A two-electron InAs quantum dot in a magnetic field

Two electrons move in a continuous plane with ħω₀ = 0.5 meV of parabolic confinement and a perpendicular field of 0.2 T. InAs is modelled by one band with m* = 0.023, dielectric constant 15.2 and |g*| = 15, taking 1 hartree = 27211.4 meV and μ_B = 0.057884 meV/T as exact. Is the ground state a singlet or a triplet?

Bounds on ε, on energies and on the fields at which levels change order are rounded outwards (lower ones down, upper ones up). Percentages come from the printed bounds.

In meV, ½ħω_c = 0.057884 × 0.2/0.023 = 0.5033391, ħω = √(0.5² + 0.5033391²) = 0.7094718, and the effective hartree is 27211.4 × 0.023/15.2² = 2.708891. So the relative motion is p² + r²/4 + λ/r with λ = √(2.708891/0.7094718) = 1.954016. If λ/r raises its lowest level of angular momentum m by ε, the energy is 0.7094718(2 + m + ε) − 0.5033391m, less 15 × 0.057884 × 0.2 = 0.173652 for the triplets of odd m. Only m ≥ 0 can win.

In the free state, Bazley gives ε ≥ min(λ/⟨r⟩, 2), and first order ε ≤ λ⟨r⟩/(2m + 1). The tangent 1/r ≥ 3/2a − r²/2a³ leaves an oscillator.
m | ⟨r⟩ | Bazley | a | tangent | first order
0 | √(π/2) | 1.559 | 1.8 | 1.6283 + 1(√0.3299 − 1), so 1.202 | 2.449
1 | (3/2)√(π/2) | 1.039 | 2.2 | 1.3323 + 2(√0.6330 − 1), so 0.923 | 1.225
2 | (15/8)√(π/2) | 0.831 | 2.6 | 1.1273 + 3(√0.7776 − 1), so 0.772 | 0.919

Now let f be that state times n powers of r. Rayleigh–Ritz gives upper bounds, and the inner projection λ/r ≥ λ|g⟩⟨g|r|g⟩⁻¹⟨g|, on the functions g = (free Hamiltonian − energy)f, gives lower ones.
m | at λ = 0 | simple bounds | n = 8
0 | 1.419 | [2.525, 3.157] | [2.61848, 2.61849]
1 | 1.451 | [2.188, 2.321] | [2.24435, 2.24436]
2 | 1.831 | [2.420, 2.484] | [2.45486, 2.45487]
The tangent at a = 2.9 puts m = 3 above 2.343 even with the Zeeman term, and rises by about 0.15 for each further m. So the ground state is the m = 1 triplet, with the m = 2 singlet 0.21050 to 0.21052 meV higher. The simple bounds already decide among the listed m.

The first five m have these energies at other fields, where a higher m may lie lower.
B (T) | ħω | λ | m = 0 | m = 1 | m = 2 | m = 3 | m = 4
0 | √(0.25 + 0²) = 0.5000 | 2.328 | [1.963, 1.964] | [2.155, 2.156] | [2.519, 2.520] | [2.941, 2.942] | [3.390, 3.391]
0.05 | √(0.25 + 0.1258²) = 0.5156 | 2.292 | [2.013, 2.014] | [2.044, 2.045] | [2.338, 2.339] | [2.605, 2.606] | [2.986, 2.987]
0.1 | √(0.25 + 0.2517²) = 0.5598 | 2.200 | [2.153, 2.154] | [2.038, 2.039] | [2.286, 2.287] | [2.425, 2.426] | [2.765, 2.766]
0.3 | √(0.25 + 0.7550²) = 0.9056 | 1.730 | [3.207, 3.208] | [2.605, 2.606] | [2.820, 2.821] | [2.601, 2.602] | [2.941, 2.942]
0.4 | √(0.25 + 1.007²) = 1.124 | 1.552 | [3.842, 3.843] | [3.033, 3.034] | [3.274, 3.275] | [2.921, 2.922] | [3.306, 3.307]
0.6 | √(0.25 + 1.510²) = 1.591 | 1.305 | [5.151, 5.152] | [3.962, 3.963] | [4.289, 4.290] | [3.700, 3.701] | [4.206, 4.207]

These selected pairs of levels provably change order:
m | n | between (T) | width/upper end | time
0 and 1 | 2 | 0.0560 and 0.0615 | 8.9% | 0.29 s
0 and 1 | 3 | 0.06021 and 0.06022 | 0.017% | 0.26 s
1 and 3 | 8 | 0.29668 and 0.29669 | 0.0034% | 0.25 s